Casimir bounds for Cr₁₀ as a pentagonal antiprism

All 10 sites are Cr³⁺ (s = 3/2). H = Σ J Sᵢ·Sⱼ over 20 bonds (model values, cm⁻¹):
J = 20 on 1–6, 1–7, 2–7, 2–8, 3–8, 3–9, 4–9, 4–10, 5–6, 5–10
J = 12 on 1–2, 1–5, 2–3, 3–4, 4–5, 6–7, 6–10, 7–8, 8–9, 9–10
Bound E₀, the lowest of its 1,048,576 energies, by splitting H into solvable pieces.

Bounds are rounded outwards (lower ones down, upper ones up). Gaps, the slack and its shares come from the printed numbers.

If H is a sum of pieces, E₀ is at least the sum of their lowest eigenvalues. S(A) sums the spins on the sites A, so S(A)² = Σ s(s+1) + 2Σ Sᵢ·Sⱼ. Two such spins of sizes a and b, coupled to c (written a ⊗ b → c), have S(A)·S(B) = [c(c+1) − a(a+1) − b(b+1)]/2. Images are under the 20 symmetries generated by (2 5)(3 4)(6 7)(8 10), (1 2)(3 5)(6 8)(9 10) and (1 6 5 10 4 9 3 8 2 7).

Minimizing each bond, E₀ ≥ −10×12×(3/2)×(3/2 + 1) − 10×20×(3/2)×(3/2 + 1) = −1200. That would need S₁·S(2,5,6,7) = −4×3.75 = −15, below its minimum −10.5.

A star is a site with some of its neighbours. A linear program shares the couplings among stars:
  2 S₁·S(2,5,6,7) ≥ −2×(3/2)×(6 + 1) = −21 [10 images]
  4 S₁·S(2,6,7) ≥ −4×(3/2)×(9/2 + 1) = −33 [20 images]
Pairs in several pieces get their full J: 2×4 + 2×2 = 12 on 1–2; 4×4 + 2×2 = 20 on 1–6 (and pairs equivalent by symmetry). So E₀ ≥ −10×21 − 20×33 = −870. No weights do better: ⟨Sᵢ·Sⱼ⟩ = −2.25 on 1–2, 1–5, 2–3, 3–4, 4–5, 6–7, 6–10, 7–8, 8–9, 9–10; −3 on 1–6, 1–7, 2–7, 2–8, 3–8, 3–9, 4–9, 4–10, 5–6, 5–10 obeys all such inequalities at this energy. But it makes S(1,2,7)² = 11.25 + 2×(−2.25 − 2×3) = −5.25, below its minimum 0.75.

Adding triangles:
  S₁·S(2,5) ≥ −(3/2)×(3 + 1) = −6 [10 images]
  5 S(1,2,7)² ≥ 5×(1/2)×(3/2) = 3.75 [10 images]
Pairs in several pieces get their full J: 10 + 2×1 = 12 on 1–2; 2×10 = 20 on 1–6 (and pairs equivalent by symmetry). Subtract the squares' s(s+1) terms, 150×3.75 = 562.5. So E₀ ≥ −10×6 + 10×3.75 − 562.5 = −585. Bicliques such as S(1,6)·S(5,7) gain nothing.

S(A)², S(B)² and S(A)·S(B) commute, so mixed pieces are solvable too, bonded or not:
  −(408/143) S₁·S(3,4,8,9,10) + (612/715) S(3,4,8,9,10)² is least at 3/2 ⊗ 5/2 → 4: −(408/143)×(15/4) + (612/715)×(35/4) = −459/143 [10 images]
  (204/143) S(1,6)·S(3,5,7,9) + (238/143) S(1,6)² + (34/143) S(3,5,7,9)² is least at 3 ⊗ 6 → 3: (204/143)×(−21) + (238/143)×12 + (34/143)×42 = 0 [10 images]
  (576/715) S₁·S(2,5,6,7) + (108/715) S(2,5,6,7)² is least at 3/2 ⊗ 4 → 5/2: (576/715)×(−15/2) + (108/715)×20 = −432/143 [10 images]
  −(8/143) S(1,6)·S(4,8) + (6/143) S(1,6)² + (1/143) S(4,8)² is least at 2 ⊗ 3 → 5: −(8/143)×6 + (6/143)×6 + (1/143)×12 = 0 [10 images]
  (150/143) S(1,6)·S(5,7) + (150/143) S(1,6)² + (25/143) S(5,7)² is least at 2 ⊗ 3 → 1: (150/143)×(−8) + (150/143)×6 + (25/143)×12 = 0 [10 images]
Pairs in several pieces get their full J: 3×1224/715 + 2×204/143 + 2×150/143 + 2×576/715 + 216/715 = 12 on 1–2; 1224/715 + 2×204/143 + 2×68/143 + 216/715 − 2×8/143 − 2×408/143 = 0 on 1–3; 476/143 + 300/143 + 4×1224/715 + 2×204/143 + 2×150/143 + 2×576/715 + 68/143 + 2×216/715 + 12/143 = 20 on 1–6; 2×1224/715 + 3×68/143 + 50/143 + 2×216/715 + 2/143 − 2×8/143 − 2×408/143 = 0 on 1–8; 4×204/143 − 2×408/143 = 0 on 1–9 (and pairs equivalent by symmetry). Subtract the squares' s(s+1) terms, (1288/11)×(15/4) = 4830/11. So E₀ ≥ −10×459/143 − 10×432/143 − 4830/11 = −71700/143.

Any state's mean energy bounds E₀ from above. A collinear state with 2, 4, 6, 8 down frustrates 1–5, 1–7, 2–8, 3–9, 5–10, 9–10 and gives −6×45 − 8×27 + 2×27 + 4×45 = −252. In a coupled state Sᵢ acts as gᵢS(A) (projection theorem), with g = 1 at first. Joining A to B adds the energy K times the product S(A)·S(B), where K = Σ J gᵢgⱼ over the bonds between them:
  Align S(1,3) to 3: g = 1/2.
  Align S(4,6) to 3: g = 1/2.
  Align S(7,9) to 3: g = 1/2.
  S(1,3) with S₂, 3 ⊗ 3/2 → 3/2: product (3.75 − 12 − 3.75)/2 = −6, K = 2×12×(1/2) = 12, energy −72; g scales by (12 − 6)/3.75 = 8/5 and −3/5.
  S(7,9) with S₈, 3 ⊗ 3/2 → 3/2: product (3.75 − 12 − 3.75)/2 = −6, K = 2×12×(1/2) = 12, energy −72; g scales by (12 − 6)/3.75 = 8/5 and −3/5.
  S(1,2,3) with S₁₀, 3/2 ⊗ 3/2 → 3: product (12 − 3.75 − 3.75)/2 = 2.25, K = 0, energy 0; g scales by 1/2 and 1/2.
  S₅ with S(7,8,9), 3/2 ⊗ 3/2 → 3: product (12 − 3.75 − 3.75)/2 = 2.25, K = 0, energy 0; g scales by 1/2 and 1/2.
  S(1,2,3,10) with S(4,6), 3 ⊗ 3 → 3: product (12 − 12 − 12)/2 = −6, K = 20×(2/5)×(1/2) + 12×(2/5)×(1/2) + 20×(1/2)×(1/2) + 12×(1/2)×(1/2) = 14.4, energy −86.4; g scales by 1/2 and 1/2.
  S(1,2,3,4,6,10) with S(5,7,8,9), 3 ⊗ 3 → 0: product (0 − 12 − 12)/2 = −12, K = 13.8, energy −165.6.
So E₀ ≤ −2×72 − 86.4 − 165.6 = −396, with S = 0.

method | certified E₀ | relative gap to −459.39
20 bonds | ≥ −1200.00 | 161%
+ 110 stars | ≥ −870.00 | 89%
+ 10 triangles | ≥ −585.00 | 27%
+ 10 bicliques | ≥ −585.00 | 27%
50 pieces as above | ≥ −501.40 | 9.1%
SDP, ⟨O†O⟩ ≥ 0 for O linear in the spins (5 moments, <0.1 s) | ≥ −595.83 | 30%
SDP, O quadratic (76 moments, <0.1 s) | ≥ −472.68 | 2.9%
collinear | ≤ −252.00 | 45%
coupled | ≤ −396.00 | 14%
matrix-product state (80 multiplets kept, S = 0, 1 s) | ≤ −459.39 | 0

Uncertified ⟨Sᵢ·Sⱼ⟩, averaged over images, in the matrix-product state (coupled state in brackets): −1.92 (−1.98) on 1–2, −1.14 (−0.79) on 1–6. The last split's slack, −459.39 + 501.4 = 42.01, divides among its pieces by how far their means in that state (from unrounded correlations) exceed their minima:
piece | mean | minimum | share with images
(204/143) S(1,6)·S(3,5,7,9) + (238/143) S(1,6)² + (34/143) S(3,5,7,9)² | 1.93 | 0 | 46%
−(408/143) S₁·S(3,4,8,9,10) + (612/715) S(3,4,8,9,10)² | −2.1 | −459/143 | 26%
(150/143) S(1,6)·S(5,7) + (150/143) S(1,6)² + (25/143) S(5,7)² | 0.91 | 0 | 22%
(576/715) S₁·S(2,5,6,7) + (108/715) S(2,5,6,7)² | −2.83 | −432/143 | 5%
−(8/143) S(1,6)·S(4,8) + (6/143) S(1,6)² + (1/143) S(4,8)² | 0.06 | 0 | 1%